Exactly solvable pieces for the spin-1 Heisenberg model on the body-centred tetragonal lattice, J = (1, −1/2)

Spins 1 sit on the infinite body-centred tetragonal lattice (square layers, each over the squares' centres of the last). Its 3D cell has one site (A), and A(0,0,1) is A shifted by (0,0,1) cells. Each cell's six bonds form two symmetry classes:
class 1, J₁ = 1: A–A(0,0,1), A–A(1,−1,0) (in a layer, making sheets)
class 2, J₂ = −1/2: A–A(1,0,0), A–A(0,1,0), A–A(1,0,1), A–A(0,1,1) (between layers, making a connected net)
H = Σ J Sᵢ·Sⱼ counts each bond once, with ħ = 1. Bound the ground-state energy per site, e.

Decimal bounds are rounded outwards (lower ones down, upper ones up). Gaps and percentages come from the printed numbers.

Let cₖ be the mean of ⟨S·S⟩ over class k. The classes have 2 and 4 bonds per site, so e = 2c₁ − 2c₂. An operator inequality on a small piece, averaged over its symmetry copies, constrains c₁ and c₂ in any state. Minimizing e under such constraints gives a lower bound. A piece's sites are numbered as listed, and a sum of spins shares its letter with its quantum number.

Single bonds allow −2 ≤ c₁, c₂ ≤ 1, so e ≥ −6, with the optimum c = (−2, 1).

Stars.
(a) On the four-arm star {A, A(0,0,1), A(0,0,−1), A(1,−1,0), A(−1,1,0)}, K = S₂+S₃+S₄+S₅ and T = S₁+K give S₁·K = (1/2)T(T+1) − (1/2)K(K+1) − 1, with minimum −5 at (K, T) = (4, 3) (next −4 at (3, 2), then −3 at (2, 1)). Its four bonds of class 1 give 4c₁ ≥ −5, which the last optimum's −8 violates.
By c₂ ≤ 1 and (a), e = 2(−c₂) + (1/2)(4c₁) ≥ −2 − 5/2 = −9/2, now at c = (−5/4, 1).

Simplices gain nothing, as c = (−5/4, 1) still satisfies the one inequality kept for these pieces: 2c₁ + 4c₂ ≥ −4, from equal weights on the tetrahedron {A, A(1,0,0), A(0,1,0), A(0,0,−1)}.

Complete multipartite pieces.
(b) On the square {A, A(1,−1,1), A(0,0,1), A(1,−1,0)} (opposite corners first), K = S₁+S₂, L = S₃+S₄ and T = K+L give K·L = (1/2)T(T+1) − (1/2)L(L+1) − (1/2)K(K+1), with minimum −6 at (K, L, T) = (2, 2, 0) (next −5 at (2, 2, 1)). Its four bonds of class 1 give 4c₁ ≥ −6, which the last optimum's −5 satisfies.
They gain nothing, as c = (−5/4, 1) still satisfies all 5 inequalities kept for these pieces. The others aren't listed here.

Pieces with weighted inner bonds.
(c) On the tetrahedron {A, A(0,0,1), A(−1,0,0), A(0,−1,0)}, K = S₁+S₂, L = S₃+S₄ and T = K+L give −3K·L + 2S₃·S₄ + 2S₁·S₂ = −(3/2)T(T+1) + (5/2)L(L+1) + (5/2)K(K+1) − 8, with minimum −8 at (K, L, T) = (0, 0, 0) and (2, 2, 4) (next −7 at (1, 1, 2)). Its bonds 1–2, 3–4 (class 1) and 1–3, 1–4, 2–3, 2–4 (class 2), counted with their weights, give 4c₁ − 12c₂ ≥ −8, which the last optimum's −17 violates.
By (a) and (c), e = (1/3)(4c₁) + (1/6)(4c₁ − 12c₂) ≥ −5/3 − 4/3 = −3, now at c = (−5/4, 1/4).

Trial states give upper bounds.
Put A up, reversing with each step along the second or third axis. Then 2 of 2 and 2 of 4 bonds are antiparallel, so c = (−1, 0) and e ≤ −2.
On each antiparallel bond of class 1, with i up and j down, now apply exp(−2iθ SˣᵢSʸⱼ), and write s = sin θ, u = cos θ. These gates commute, and a partner of spin S shortens a site's mean spin by u^(2S). Summing 2S over a site's partners gives m = 8. With g = uᵐ⁻¹, a gated bond's ⟨S·S⟩ is multiplied by gᵢgⱼ + s(gᵢ + gⱼ), and any other's by u^(2S) for each partner that its ends don't share:
  c₁ = −u¹⁴ − 2su⁷
  c₂ = 0
At s = 0.13, c ≈ (−1.13247, 0) and e ≤ −2.2649.

Each row keeps the pieces above it, except in the last column. Gaps run from the exact fractions above to the −2.2649 of the gated state, relative to its magnitude.
pieces added | inequalities kept for these pieces (the strongest for each left side) | e ≥ | gap | e ≥ from these and single bonds
single bonds | 4 | −6.0000 | 165% | −6.0000
stars | 7 | −4.5000 | 99% | −4.5000
simplices | 1 | −4.5000 | 99% | −6.0000
complete multipartite pieces | 5 | −4.5000 | 99% | −5.0000
pieces with weighted inner bonds | 73 | −3.0000 | 32% | −3.0000
The last column also rests on:
  4c₁ − 4c₂ ≥ −6, from weights 1 (2–4, 2–5, 3–4, 3–5) and −1 (1–2, 1–3, 1–4, 1–5) on the square pyramid {A, A(1,0,0), A(0,1,1), A(0,1,0), A(1,0,1)}
  for complete multipartite pieces, e = 2(−c₂) + (1/2)(4c₁) ≥ −2 − 3 = −5
  for pieces with weighted inner bonds, e = (1/2)(4c₁ − 4c₂) ≥ −3
Of the inequalities kept in all rows together, 81 aren't printed above, as no bound in the table needs them.

So −3.0000 ≤ e ≤ −2.2649. The gated state leaves slack 0.4701 in (a) and 3.4701 in (c). Multiplied by 1/3 and 1/6, that is 21% and 79% of the gap of 0.7351. With e ≤ −2.2649, single bonds and the lettered inequalities force −1.250 ≤ c₁ ≤ −0.698; −0.118 ≤ c₂ ≤ 0.434.

Varying J₂ alone needs no new inequality. The bound is then a broken line:
J₂ | optimal c | e ≥
−2 to −3/2 | (1, 1) | 2 + 4J₂
−3/2 to 0 | (−5/4, 1/4) | −5/2 + J₂
From J₂ = −2 to −3/2 the bound equals the energy of the fully polarized state, which is therefore a ground state there.